Casimir bounds for Ni₁₃ as a pair of 6-rings joined through a linking site

All 13 sites are Ni²⁺ (s = 1). H = Σ J Sᵢ·Sⱼ over 14 bonds (model values, cm⁻¹):
J = 8 on 1–2, 1–6, 2–3, 3–4, 4–5, 5–6, 7–8, 7–12, 8–9, 9–10, 10–11, 11–12
J = 4 on 1–13, 7–13
Bound E₀, the lowest of its 1,594,323 energies, by splitting H into solvable pieces.

Bounds are rounded outwards (lower ones down, upper ones up). Gaps, the slack and its shares come from the printed numbers.

If H is a sum of pieces, E₀ is at least the sum of their lowest eigenvalues. S(A) sums the spins on the sites A, so S(A)² = Σ s(s+1) + 2Σ Sᵢ·Sⱼ. Two such spins of sizes a and b, coupled to c (written a ⊗ b → c), have S(A)·S(B) = [c(c+1) − a(a+1) − b(b+1)]/2. Images are under the 8 symmetries generated by (8 12)(9 11), (2 6)(3 5) and (1 7)(2 8)(3 9)(4 10)(5 11)(6 12).

Minimizing each bond, E₀ ≥ −12×8×1×(1 + 1) − 2×4×1×(1 + 1) = −208. That would need S₁·S(2,6,13) = −3×2 = −6, below its minimum −4.

A star is a site with some of its neighbours. A linear program shares the couplings among stars:
  4 S₁·S(2,6,13) ≥ −4×1×(3 + 1) = −16; likewise S₇·S(8,12,13)
  4 S₁·S(2,6) ≥ −4×1×(2 + 1) = −12; likewise S₇·S(8,12)
  8 S₃·S(2,4) ≥ −8×1×(2 + 1) = −24; likewise S₅·S(4,6), S₉·S(8,10) and S₁₁·S(10,12)
Pairs in several pieces get their full J: 2×4 = 8 on 1–2 (and pairs equivalent by symmetry). So E₀ ≥ −2×16 − 2×12 − 4×24 = −152.

Any state's mean energy bounds E₀ from above. A collinear state with 2, 4, 6, 8, 10, 12, 13 down satisfies every bond and gives −12×8 − 2×4 = −104. In a coupled state Sᵢ acts as gᵢS(A) (projection theorem), with g = 1 at first. Joining A to B adds the energy K times the product S(A)·S(B), where K = Σ J gᵢgⱼ over the bonds between them:
  Align S(2,6,13) to 3: g = 1/3.
  Align S(3,5) to 2: g = 1/2.
  Align S(7,9) to 2: g = 1/2.
  Align S(10,12) to 2: g = 1/2.
  S(10,12) with S₁₁, 2 ⊗ 1 → 1: product (2 − 6 − 2)/2 = −3, K = 2×8×(1/2) = 8, energy −24; g scales by (6 − 3)/2 = 3/2 and −1/2.
  S₁ with S(2,6,13), 1 ⊗ 3 → 2: product (6 − 2 − 12)/2 = −4, K = 2×8×(1/3) + 4×(1/3) = 20/3, energy −80/3; g scales by (2 − 4)/6 = −1/3 and 4/3.
  S(7,9) with S(10,11,12), 2 ⊗ 1 → 1: product (2 − 6 − 2)/2 = −3, K = 2×8×(1/2)×(3/4) = 6, energy −18; g scales by (6 − 3)/2 = 3/2 and −1/2.
  S(7,9,10,11,12) with S₈, 1 ⊗ 1 → 0: product (0 − 2 − 2)/2 = −2, K = 2×8×(3/4) = 12, energy −24.
  S(1,2,6,13) with S₄, 2 ⊗ 1 → 3: product (12 − 6 − 2)/2 = 2, K = 0, energy 0; g scales by (6 + 2)/12 = 2/3 and 1/3.
  S(1,2,4,6,13) with S(3,5), 3 ⊗ 2 → 1: product (2 − 12 − 6)/2 = −8, K = 2×8×(8/27)×(1/2) + 2×8×(1/3)×(1/2) = 136/27, energy −1088/27.
So E₀ ≤ −2×24 − 80/3 − 18 − 1088/27 = −3590/27, with S = 1 carried by S(1…6,13).

method | certified E₀ | relative gap to −142.54
14 bonds | ≥ −208.00 | 46%
+ 19 stars | ≥ −152.00 | 6.6%
+ mixtures of S(A)², S(B)², S(A)·S(B) on pairs, ≤ 6 connected sites, stars or bicliques (<0.1 s) | ≥ −152.00 | 6.6%
SDP, ⟨O†O⟩ ≥ 0 for O linear in the spins (23 moments, <0.1 s) | ≥ −208.01 | 46%
SDP, O quadratic (632 moments, 0.5 s) | ≥ −143.87 | 0.93%
collinear | ≤ −104.00 | 27%
coupled | ≤ −132.96 | 6.7%
matrix-product state (51 multiplets kept, S = 1, 1 s) | ≤ −142.54 | 0

Uncertified ⟨Sᵢ·Sⱼ⟩, averaged over images, in the matrix-product state (coupled state in brackets): −1.349 (−1.323) on 1–2, −0.984 (−0.667) on 1–13, −1.440 (−1.343) on 2–3, −1.418 (−1.323) on 3–4. The last split's slack, −142.54 + 152 = 9.46, divides among its pieces by how far their means in that state (from unrounded correlations) exceed their minima:
piece | mean | minimum | share with images
8 S₃·S(2,4) | −22.87 | −24 | 48%
4 S₁·S(2,6,13) | −14.73 | −16 | 27%
4 S₁·S(2,6) | −10.8 | −12 | 25%